Barta and Temple with polynomials for a linear potential in a ball

(a) A particle in the unit ball, with ψ = 0 on the boundary, has H = −∇² + V with V = −4r (ħ²/2m = 1). E₀ is its lowest energy. Enclose E₀.
(b) As in (a), with V = −20r.

Bounds are rounded outwards (lower ones down, upper ones up), the second level without V is rounded down, and energy variances are rounded up. Gaps and percentages come from the rounded numbers as printed.

(a) The ground state has no node, so work among radial states. Here ∇²ψ = ψ″ + 2ψ′/r, with weight r².

If ψ > 0 inside, Barta's inequality gives E₀ ≥ inf U, where U = Hψ/ψ.

For ψ = (1 − r)(1 + 2r/7) = 1 − 5r/7 − 2r²/7, Hψ = 10/(7r) + 12/7 − 4r + 20r²/7 + 8r³/7, and
  r(1 − r)(7 + 2r)(U − 6) = 10 − 30r + 2r² + 32r³ + 8r⁴ = (r − 1/2)²(40 + 40r + 8r²) ≥ 0
so E₀ ≥ 6.

For ψ = (1 − r)(1 + r − r²) = 1 − 2r² + r³, Hψ = 12 − 16r + 8r³ − 4r⁴, and
  (1 + r − r²)(U − 71/10) = 49/10 − 111r/10 + 31r²/10 + 4r³ = (r − 3/4)²(11/2 + 4r) + (18/5)(r − 17/24)² ≥ 0
so E₀ ≥ 71/10 = 7.1.

Without V the second level of this sector is 4π² > 39. As
  V + 4 = 4 − 4r = 4(1 − r) ≥ 0
H's second level is E₁ ≥ 39 − 4 = 35 = ρ. If E₁ ≥ ρ, then (H − E₀)(H − ρ) ≥ 0, so a state of mean energy η < ρ and variance σ² gives Temple's bounds η − σ²/(ρ − η) ≤ E₀ ≤ η.

For ψ = 1 − 2r² + r³, (H − 8)ψ = 4 − 16r + 16r² − 4r⁴. Averaging over the normalized measure, ⟨rⁿ⟩ = 3/(n + 3). Then
  ‖ψ‖² = ⟨1 − 4r² + 2r³ + 4r⁴ − 4r⁵ + r⁶⟩ = 1 − 12/5 + 1 + 12/7 − 3/2 + 1/3 = 31/210
  (ψ, (H − 8)ψ) = ⟨4 − 16r + 8r² + 36r³ − 52r⁴ + 16r⁵ + 8r⁶ − 4r⁷⟩ = 4 − 12 + 24/5 + 18 − 156/7 + 6 + 8/3 − 6/5 = −2/105
  ‖(H − 8)ψ‖² = ⟨16 − 128r + 384r² − 512r³ + 224r⁴ + 128r⁵ − 128r⁶ + 16r⁸⟩ = 16 − 96 + 1152/5 − 256 + 96 + 48 − 128/3 + 48/11 = 16/165
so η = 8 + (−2/105)/(31/210) = 244/31 and σ² = (16/165)/(31/210) − (4/31)² < 0.641. Thus E₀ ≥ 244/31 − 0.641/(35 − 244/31) > 7.8473.

So 7.8473 ≤ E₀ ≤ 7.8710, a gap of 0.24% of the kinetic energy (9.89). Numerically (uncertified) E₀ ≈ 7.85205. On the same scale the lower bounds 6.0000, 7.1000 and 7.8473 miss it by 19%, 7.6% and 0.048%, and the upper by 0.19%.

(b) For ψ = (1 − r)(1 + r) = 1 − r², Hψ = 6 − 20r + 20r³, and
  (1 − r)(1 + r)(U + 11/4) = 35/4 − 20r − 11r²/4 + 20r³ = (r − 5/8)²(89/4 + 20r) + 15/256 ≥ 0
so E₀ ≥ −11/4 = −2.75.

As
  V + 20 = 20 − 20r = 20(1 − r) ≥ 0
H's second level is E₁ ≥ 39 − 20 = 19 = ρ.

For ψ = 1 + r − 3r² + r³, (H + 1)ψ = −2/r + 19 − 31r − 23r² + 61r³ − 20r⁴. Averaging over the normalized measure, ⟨rⁿ⟩ = 3/(n + 3). Then
  ‖ψ‖² = ⟨1 + 2r − 5r² − 4r³ + 11r⁴ − 6r⁵ + r⁶⟩ = 1 + 3/2 − 3 − 2 + 33/7 − 9/4 + 1/3 = 25/84
  (ψ, (H + 1)ψ) = ⟨−2/r + 17 − 6r − 113r² + 150r³ + 79r⁴ − 226r⁵ + 121r⁶ − 20r⁷⟩ = −3 + 17 − 9/2 − 339/5 + 75 + 237/7 − 339/4 + 121/3 − 6 = 59/420
  ‖(H + 1)ψ‖² = ⟨4/r² − 76/r + 485 − 1086r − 157r² + 3824r³ − 4013r⁴ − 1566r⁵ + 4641r⁶ − 2440r⁷ + 400r⁸⟩ = 12 − 114 + 485 − 1629/2 − 471/5 + 1912 − 12039/7 − 2349/4 + 1547 − 732 + 1200/11 = 5057/1540
so η = −1 + (59/420)/(25/84) = −66/125 and σ² = (5057/1540)/(25/84) − (59/125)² < 10.9. Thus E₀ ≥ −66/125 − 10.9/(19 + 66/125) > −1.087.

So −1.087 ≤ E₀ ≤ −0.528, a gap of 5.4% of the kinetic energy (10.3). Numerically (uncertified) E₀ ≈ −0.5658. On the same scale the lower bounds −2.750 and −1.087 miss it by 21% and 5.1%, and the upper by 0.37%.